A particle in a wavy disc with the harmonics 1, 3 and 6

A hard wall follows (1.5ρ cos t, ρ sin t), with ρ = 1 + 0.3 cos t + 0.1 cos 3t + 0.02 cos 6t. Bound the lowest eigenvalue λ of the continuum −∇² inside.

Bounds, including those on the sums u and v, are rounded outwards (lower ones down, upper ones up). Percentages come from the printed bounds.

The area is 1.5753π, so Faber–Krahn gives λ ≥ 3.671. In polar coordinates, these two sums solve −∇²ψ = k²ψ exactly, for k = 2.01 and 2.06:

u = J₀(2.01r) + 0.56 J₁(2.01r) cos θ + 0.56 J₂(2.01r) cos 2θ + 0.94 J₃(2.01r) cos 3θ − 1.1 J₄(2.01r) cos 4θ + 2 J₅(2.01r) cos 5θ − 1.2 J₆(2.01r) cos 6θ
v = J₀(2.06r) + 0.6 J₁(2.06r) cos θ + 0.57 J₂(2.06r) cos 2θ + 0.86 J₃(2.06r) cos 3θ − 0.75 J₄(2.06r) cos 4θ + 1.2 J₅(2.06r) cos 5θ − 0.42 J₆(2.06r) cos 6θ

Along the part of the wall that symmetry doesn't repeat, with each term rounded to three decimals and left out if that gives zero:

t | r, θ | u on the wall | v on the wall
0° | 2.130, 0.0° | −0.364 − 0.093 + 0.161 + 0.408 − 0.353 + 0.333 − 0.081 = 0.011 | −0.345 − 0.119 + 0.145 + 0.370 − 0.251 + 0.216 − 0.032 = −0.016
15° | 2.002, 10.1° | −0.395 − 0.042 + 0.188 + 0.350 − 0.238 + 0.171 − 0.030 = 0.004 | −0.386 − 0.066 + 0.177 + 0.322 − 0.171 + 0.112 − 0.012 = −0.024
30° | 1.726, 21.1° | −0.376 + 0.079 + 0.192 + 0.162 − 0.022 − 0.041 + 0.017 = 0.011 | −0.387 + 0.064 + 0.191 + 0.153 − 0.016 − 0.027 + 0.007 = −0.015
45° | 1.455, 33.7° | −0.233 + 0.171 + 0.104 − 0.053 + 0.095 − 0.076 + 0.011 = 0.019 | −0.259 + 0.170 + 0.107 − 0.051 + 0.070 − 0.050 + 0.004 = −0.009
60° | 1.226, 49.1° | −0.030 + 0.185 − 0.035 − 0.166 + 0.074 − 0.015 − 0.002 = 0.011 | −0.061 + 0.193 − 0.037 − 0.160 + 0.055 − 0.010 − 0.001 = −0.021
75° | 1.048, 68.1° | 0.163 + 0.119 − 0.152 − 0.125 − 0.002 + 0.017 − 0.001 = 0.019 | 0.133 + 0.126 − 0.159 − 0.122 − 0.001 + 0.011 − 0.001 = −0.013
90° | 0.980, 90.0° | 0.241 − 0.194 − 0.035 + 0.001 = 0.013 | 0.213 − 0.204 − 0.026 + 0.001 = −0.016
105° | 1.034, 111.9° | 0.179 − 0.119 − 0.150 + 0.121 − 0.002 − 0.016 − 0.001 = 0.012 | 0.150 − 0.126 − 0.157 + 0.118 − 0.001 − 0.011 = −0.027
120° | 1.111, 130.9° | 0.092 − 0.202 − 0.032 + 0.133 + 0.053 + 0.010 − 0.001 = 0.053 | 0.061 − 0.213 − 0.034 + 0.129 + 0.039 + 0.007 = −0.011
135° | 1.094, 146.3° | 0.110 − 0.259 + 0.085 + 0.029 + 0.037 + 0.021 + 0.002 = 0.025 | 0.080 − 0.273 + 0.089 + 0.028 + 0.027 + 0.014 + 0.001 = −0.034
150° | 1.002, 158.9° | 0.215 − 0.301 + 0.148 − 0.056 − 0.004 + 0.004 + 0.001 = 0.007 | 0.187 − 0.320 + 0.155 − 0.054 − 0.003 + 0.003 = −0.032
165° | 0.941, 169.9° | 0.287 − 0.320 + 0.172 − 0.091 − 0.023 − 0.007 − 0.001 = 0.017 | 0.259 − 0.343 + 0.181 − 0.089 − 0.017 − 0.005 = −0.014
180° | 0.930, 180.0° | 0.300 − 0.326 + 0.181 − 0.102 − 0.029 − 0.010 − 0.001 = 0.013 | 0.273 − 0.348 + 0.190 − 0.100 − 0.022 − 0.007 = −0.014

A fine grid with a bound on the second derivative proves u ≥ 0.0035 and v ≤ −0.0086 on the whole wall. As v(0) = 1, a nodal domain of v lies inside, so λ ≤ 2.06² = 4.2436. If u were negative somewhere inside, that nodal domain would have the level 2.01², and so by Faber–Krahn an area of at least 1.431π. For r ≤ 0.4, |Jₘ(x)| ≤ (x/2)ᵐ/m! gives u ≥ J₀(0.804) − 0.282 > 0. The remaining area 1.4153π is too small. So u is positive, and by Barta λ ≥ 2.01² = 4.0401. Linear programs for the coefficients, which must leave a margin for the gaps in the grid, give:

highest order | lower | upper | gap/upper | time
0 | 1.27 | none found | – | 0.2 s
1 | 2.11 | 6.04 | 65% | 0.4 s
2 | 3.43 | 5.03 | 32% | 0.4 s
4 | 3.94 | 4.28 | 7.9% | 0.7 s
7 | 4.090 | 4.173 | 2.0% | 0.9 s
11 | 4.126 | 4.144 | 0.43% | 0.9 s
17 | 4.126 | 4.143 | 0.41% | 1.6 s

The best lower bound, 4.126, beats Faber–Krahn by 12%.